The equation of state of the t–J model on the chain of linked squares

Spin-½ electrons move on an infinite one-dimensional lattice with sites A, B, C and D in each cell, and the operators c are projected so that no site is doubly occupied. Each cell's bonds, with the far end's cell offset in brackets, are of two types:
  α (in squares): A–B, A–C, B–D, C–D
  β (links): D–A(1)
Coordination numbers are 3 for A and D, and 2 for B and C.

  H = Σ_bonds [−t T_ij + J(S_i·S_j − (1/4) n_i n_j)],

with T_ij = Σ_σ (c†_iσ c_jσ + h.c.), n_i = n_i↑ + n_i↓ and S_i the spin at i. Here t = 1 and J = 1.5. Let e(n) be the ground-state energy per site at n electrons per site. What do bounds on it prove about the chemical potential, the charge gap at n = 1/4 and phase separation?

Bounds are rounded outwards (lower ones down, upper ones up), and the lines' intercepts down. Percentages come from the printed numbers.

Lower bounds come from Anderson's argument. In a symmetry-averaged state equivalent terms have equal means, so one cell of H − μ Σ n_i has the same mean as any cluster operator h with the same total coefficient for each type of term. That mean is at least the lowest level of h over all particle numbers. The equivalent sites are A ~ D and B ~ C. The coefficients are optimized on the sites A0 B0 C0 D0 A1, and then on D0 A1 B1 C1 D1 A2 B2 C2 D2 A3, there with T_ij and S_i·S_j allowed on further pairs, in 3 s a point. Sites are named by position, so B1 is site B of cell 1. Upper bounds are from matrix-product states of bond dimension up to 56. The gap between the two is given relative to the energy that the upper bound gains over uncorrelated sites, filled at random.

At n = 1/4, with sites numbered from 1 as listed, the coefficients on five sites, at μ = −2.24, round to
  h = −1.47(T_12 + T_13)/2 − 2.53(T_24 + T_34)/2 − T_45 + 2.57(S_1·S_2 + S_1·S_3)/2 + 3.43(S_2·S_4 + S_3·S_4)/2 + 1.5 S_4·S_5 − 0.18(n_1 n_2 + n_1 n_3)/2 − 1.32(n_2 n_4 + n_3 n_4)/2 − 0.375 n_4 n_5 + 0.98 n_1 + 2.69 n_4 + 0.81 n_5 + 4.48(n_2 + n_3)/2.
With 0, 1, 2, … electrons the lowest levels are about 0.00, −0.247, −0.244, 0.60, 2.23, 3.82. The proved minimum gives e ≥ [−0.2474 − 2.24]/4 ≥ −0.6219. A separate certificate, not shown, has less rounded coefficients, and its own minimum over all particle numbers gives −0.6216.

The table's other lower bounds, including all those on 10 sites, come from separate certificates that are not shown. Unless stated otherwise, what follows uses the better lower bound in each row. Each certificate holds at every density, as a line of slope μ below e(n).
n | lower bound, 5 sites | lower bound, 10 sites | upper bound | uncorrelated sites | gap | the better bound's line
1/8 | −0.3203 | −0.3167 | −0.3121 | −0.0073 | 1.5% | −0.0121 − 2.437n
1/4 | −0.6216 | −0.6014 | −0.5899 | −0.0293 | 2.1% | −0.0907 − 2.043n
3/8 | −0.8997 | −0.8336 | −0.8165 | −0.0659 | 2.3% | −0.2089 − 1.666n
1/2 | −1.0390 | −1.0035 | −0.9969 | −0.1172 | 0.75% | −0.549 − 0.909n
5/8 | −1.1167 | −1.0747 | −1.0662 | −0.1831 | 0.96% | −0.756 − 0.51n
3/4 | −1.1686 | −1.1364 | −1.1336 | −0.2637 | 0.32% | −0.7794 − 0.476n
7/8 | −1.2202 | −1.1957 | −1.1929 | −0.3589 | 0.34% | −0.7801 − 0.475n
Exactly, e(0) = 0.

Since e is convex, its slopes on either side of n lie between those of any chords to a lower and a higher density. The best chords give:
  n = 1/8: μ ≥ (−0.3167 − 0)/0.125 ≥ −2.54 and μ ≤ (−0.5899 + 0.3167)/0.125 ≤ −2.18
  n = 1/4: μ ≥ (−0.6014 + 0.3121)/0.125 ≥ −2.32 and μ ≤ (−0.8165 + 0.6014)/0.125 ≤ −1.72
  n = 3/8: μ ≥ (−0.8336 + 0.5899)/0.125 ≥ −1.95 and μ ≤ (−0.9969 + 0.8336)/0.125 ≤ −1.30
  n = 1/2: μ ≥ (−1.0035 + 0.8165)/0.125 ≥ −1.50 and μ ≤ (−1.1336 + 1.0035)/0.25 ≤ −0.52
  n = 5/8: μ ≥ (−1.0747 + 0.9969)/0.125 ≥ −0.63 and μ ≤ (−1.1929 + 1.0747)/0.25 ≤ −0.47
  n = 3/4: μ ≥ (−1.1364 + 0.9969)/0.25 ≥ −0.56 and μ ≤ (−1.1929 + 1.1364)/0.125 ≤ −0.45
  n = 7/8: μ ≥ (−1.1957 + 1.1336)/0.125 ≥ −0.50
The charge gap at n = 1/4, the jump of the slope, is at most −1.72 + 2.32 = 0.6. Chords cannot show that it is positive.

If two densities coexist, e is linear between them. That rules out these pairs, and any that enclose them:
  0 and 1/4: mixed with weights 1/2 and 1/2, they have energy at least −0.3007, but e(1/8) ≤ −0.3121;
  1/8 and 3/8: mixed with weights 1/2 and 1/2, they have energy at least −0.5752, but e(1/4) ≤ −0.5899;
  1/4 and 1/2: mixed with weights 1/2 and 1/2, they have energy at least −0.8025, but e(3/8) ≤ −0.8165;
  3/8 and 5/8: mixed with weights 1/2 and 1/2, they have energy at least −0.9542, but e(1/2) ≤ −0.9969;
  1/2 and 7/8: mixed with weights 1/3 and 2/3, they have energy at least −1.1317, but e(3/4) ≤ −1.1336.

At a given μ the density minimizes e − μn. A line a + sn and a trial value Φ of e − μn then require a + (s − μ)n ≤ Φ.
  At μ = −2 the state with n = 1/4 reaches −0.0899, so n ≥ (−0.0899 + 0.0121)/(−2.437 + 2) ≥ 0.17 and n ≤ (−0.0899 + 0.2089)/(−1.666 + 2) ≤ 0.36.
  At μ = −1.7 the state with n = 3/8 reaches −0.1790, so n ≥ (−0.1790 + 0.0907)/(−2.043 + 1.7) ≥ 0.25 and n ≤ (−0.1790 + 0.5490)/(−0.909 + 1.7) ≤ 0.47.
  At μ = −1.3 the state with n = 1/2 reaches −0.3469, so n ≥ (−0.3469 + 0.2089)/(−1.666 + 1.3) ≥ 0.37 and n ≤ (−0.3469 + 0.5490)/(−0.909 + 1.3) ≤ 0.52.
  At μ = −0.9 the state with n = 1/2 reaches −0.5469, so n ≥ (−0.5469 + 0.2089)/(−1.666 + 0.9) ≥ 0.44 and n ≤ (−0.5469 + 0.7560)/(−0.51 + 0.9) ≤ 0.54.